Particular solutions in a convex heptagon

The vertices are A(0, 0), B(8, 0), C(9, 2), D(9, 3), E(8, 4), F(5, 4) and G(1, 3), anticlockwise. Enclose the lowest eigenvalues of the continuum −∇² with hard walls.

Bounds are rounded outwards (lower ones down, upper ones up), and the relative error ε is rounded up.

In polar coordinates about a corner, with θ = 0 on the next side and continuous across the polygon, write [ν] = J_ν(0.91r) sin νθ. If ν is a multiple of 180°/angle, this vanishes on both adjacent sides. The sum u of the terms below solves −∇²u = 0.91²u exactly, and is fitted to be small on the walls. Every fit starts from an accurate finite-element estimate of the level.

corner | angle | terms | r, θ at (5.5, 2) | value there
A | 71.57° | 0.22[2.515] | 5.852, 20.0° | 0.025
B | 116.57° | 1.85[1.544] − 1.11[3.088] | 3.202, 77.9° | 1.057
C | 153.43° | −0.72[1.173] + 0.77[2.346] + 1.65[3.519] | 3.500, 90.0° | −0.688
D | 135° | −0.5[4/3] − 0.5[8/3] + 2[4] | 3.640, 60.9° | −0.557
E | 135° | 0.78[4/3] + 0.15[8/3] + 0.56[4] | 3.202, 38.7° | 0.368
F | 165.96° | 1.24[1.085] + 0.1[2.169] − 0.11[3.254] | 2.062, 90.0° | 0.701
G | 122.47° | 0.56[1.470] − 0.16[2.939] | 4.610, 95.9° | 0.103

side | u at its midpoint, corner by corner | proved bound on its size along the side
AB | 0.3539 − 0.4796 − 0.1473 + 0.1360 + 0.1325 = −0.0045 | 0.013
BC | −0.018 + 0.012 + 0.269 − 0.152 − 0.097 = 0.014 | 0.022
CD | −0.022 + 0.070 + 0.094 − 0.058 − 0.057 = 0.027 | 0.027
DE | −0.0341 + 0.0850 − 0.0207 + 0.0270 − 0.0448 = 0.0124 | 0.020
EF | −0.0595 + 0.1733 + 0.0137 − 0.1227 − 0.0007 = 0.0041 | 0.013
FG | 0.0764 − 0.1414 − 0.3248 + 0.3136 + 0.0815 = 0.0053 | 0.011
GA | −0.2061 + 0.1944 + 0.1205 − 0.0022 − 0.1085 = −0.0019 | 0.016

On the disc of radius 2 about (5.5, 2), the angular mean of u is 1.009 J₀(0.91r), whose square integrates to 1.009²π×2²(J₀² + J₁²), with J₀ = 0.328 and J₁ = 0.582 at the rim. So ‖u‖ ≥ 2.38. Then ε = (wall maximum)√area/‖u‖ ≤ 0.027√30/2.38 ≤ 0.063, and Moler–Payne puts a level between 0.91²/(1 ± ε), in [0.779, 0.884]. It is λ₁, since finite elements prove λ₂ ≥ 1.33. Longer sums, with the wavenumber refitted, give:

terms | relative error ε | lower | upper | time
24 | 0.0063 | 0.826 | 0.837 | 0.2 s
32 | 0.0015 | 0.8302 | 0.8328 | 0.3 s
40 | 9.3×10⁻⁵ | 0.83146 | 0.83163 | 0.3 s
48 | 5.4×10⁻⁶ | 0.8315394 | 0.8315485 | 0.5 s

With one corner left out and all 40 terms placed at the others, ε is 0.026 without F (ν = 1.085), 0.013 without E (ν = 4/3), 0.012 without B (ν = 1.544), 0.010 without C (ν = 1.173), 0.0084 without G (ν = 1.470), 0.0072 without D (ν = 4/3) and 0.00045 without A (ν = 2.515).

Higher levels are enclosed in the same way, and numbered by finite-element bounds on their neighbours.

level | the one before ≤ | the next ≥ | ε, 48 terms | enclosure
2 | 0.832 | 2.04 | 8.7×10⁻⁶ | 1.339389 to 1.339413
3 | 1.34 | 2.75 | 2.9×10⁻⁵ | 2.06930 to 2.06943
4 | 2.07 | 3.01 | 0.00015 | 2.79411 to 2.79496